Consistent marginals for the spin-(½, 1, 1) Heisenberg AB₂ chain

Each cell n ∈ ℤ has spins aₙ, bₙ and cₙ of lengths ½, 1 and 1 (ħ = 1), and

H = Σₙ [aₙ·bₙ + aₙ·cₙ + bₙ·aₙ₊₁ + cₙ·aₙ₊₁].

Bound the ground-state energy per cell, e, by requiring a cluster's density matrix to look translation invariant.

Gaps and percentages come from the printed, rounded numbers, unless stated otherwise.

On the consecutive sites b₁, c₁, a₂, b₂, c₂, a₃, b₃ (written b₁…b₃), sharing each term equally among its copies gives

K = (1/2) (a₂·b₂ + a₃·b₃ + b₁·a₂ + b₂·a₃ + c₁·a₂ + c₂·a₃) + a₂·c₂,

whose translates add up to H. The lowest sectors of K begin at −2.244 for total spin 2 (55 multiplets), −2.425 for 3 (39) and −2.5837 for 4 (19). So e ≥ −2.5837 (bounds are verified and rounded outwards). Averaged over translations, the true state has the same reduced density matrix (marginal) on b₁…b₂ and b₂…b₃, and minimizing ⟨K⟩ under that condition raises the bound to −2.48981. To see what matters, each row below requires one more operator to have the same mean on all its copies in the cluster. Each was picked for its gain and simplicity, from up to 13 tried at that step.

operator | copies' means in the previous optimal density matrix | e ≥ | part of the full gain so far | lost if only this row is dropped (from unrounded values)
{aₙ₊₁·bₙ, bₙ·bₙ₊₁} (anticommutator) | −1.08, −1.34 | −2.5615 | 24% | 35%
cₙ·aₙ₊₁ | −0.54, −0.69 | −2.5473 | 39% | 5%
bₙ·bₙ₊₁ | 0.96, 0.82 | −2.5305 | 57% | 36%
{bₙ·bₙ₊₁, bₙ₊₁·aₙ₊₁} (anticommutator) | −1.06, −1.29 | −2.5061 | 83% | 31%
(bₙ·bₙ₊₁)² | 1.11, 1.00 | −2.4955 | 94% | 7%
cₙ·bₙ₊₁ | 0.992, 0.968 | −2.4941 | 95% | 2%
(bₙ·bₙ₊₁)(cₙ·aₙ₊₁) | −0.588, −0.603 | −2.4931 | 96% | 1%

The multipliers of these conditions add terms that cancel between translates. Rounded, they give the certificate

K′ = 0.5 a₂·b₂ + 0.5 a₃·b₃ + a₂·c₂ + 0.5 b₁·a₂ + 0.5 b₂·a₃ + 0.8 c₁·a₂ + 0.2 c₂·a₃ + 0.25 {a₂·b₁, b₁·b₂} − 0.25 {a₃·b₂, b₂·b₃} + 0.55 b₁·b₂ − 0.55 b₂·b₃ + 0.25 {b₁·b₂, b₂·a₂} − 0.25 {b₂·b₃, b₃·a₃} + 0.35 (b₁·b₂)² − 0.35 (b₂·b₃)² + 0.15 c₁·b₂ − 0.15 c₂·b₃ + 0.15 (b₁·b₂)(c₁·a₂) − 0.15 (b₂·b₃)(c₂·a₃).

The lowest sectors of K′ begin at −2.4951 for total spin 1, −2.491 for 2, −2.494 for 3 and −2.494 for 4. So e ≥ −2.4951. The last row's −2.4931 uses the multipliers before rounding, and the full −2.48981 uses all the conditions, in separate certificates.

Matrix-product states of bond dimension χ give e ≤ −2.362 (χ = 2) and −2.4742 (χ = 4 to 32). The best product state found has −2.0000, so the correlation energy is about 0.4742. The table's three lower bounds impose no condition, equal means for the terms of H, and equal marginals. The gap from the third to −2.4742 is given relative to the correlation energy.

best cluster tried of each length | states | no condition | terms of H | marginals | gap | time
a₁…a₂ | 36 | −3 | −3 | −3 | 111% | 0.5 s
a₁…c₂ | 324 | −2.642 | −2.5 | −2.5 | 5.4% | 0.2 s
b₁…b₃ | 972 | −2.5837 | −2.499 | −2.48981 | 3.3% | 0.5 s
a₁…b₃ | 1944 | −2.648 | −2.499 | −2.486 | 2.5% | 0.9 s
a₁…c₃ | 5832 | −2.575 | −2.487 | −2.4770 | 0.59% | 5 s

Hence −2.4770 ≤ e ≤ −2.4742. The lower bound comes from the marginals on a₁…c₃, by a separate certificate that is not printed. On a₁…c₃, operators outside H close 78% of the gap left at −2.487.

uncertified mean (a selection) | optimum on 7 spins | on 9 | trial state
aₙ·bₙ | −0.617 | −0.619 | −0.619
aₙ·cₙ | −0.620 | −0.619 | −0.619
bₙ·aₙ₊₁ | −0.630 | −0.619 | −0.619
cₙ·aₙ₊₁ | −0.623 | −0.619 | −0.619
{aₙ₊₁·bₙ, bₙ·bₙ₊₁} | −1.231 | −1.213 | −1.207
bₙ·bₙ₊₁ | 0.977 | 0.961 | 0.954
{bₙ·bₙ₊₁, bₙ₊₁·aₙ₊₁} | −1.232 | −1.213 | −1.207
(bₙ·bₙ₊₁)² | 1.000 | 1.000 | 1.001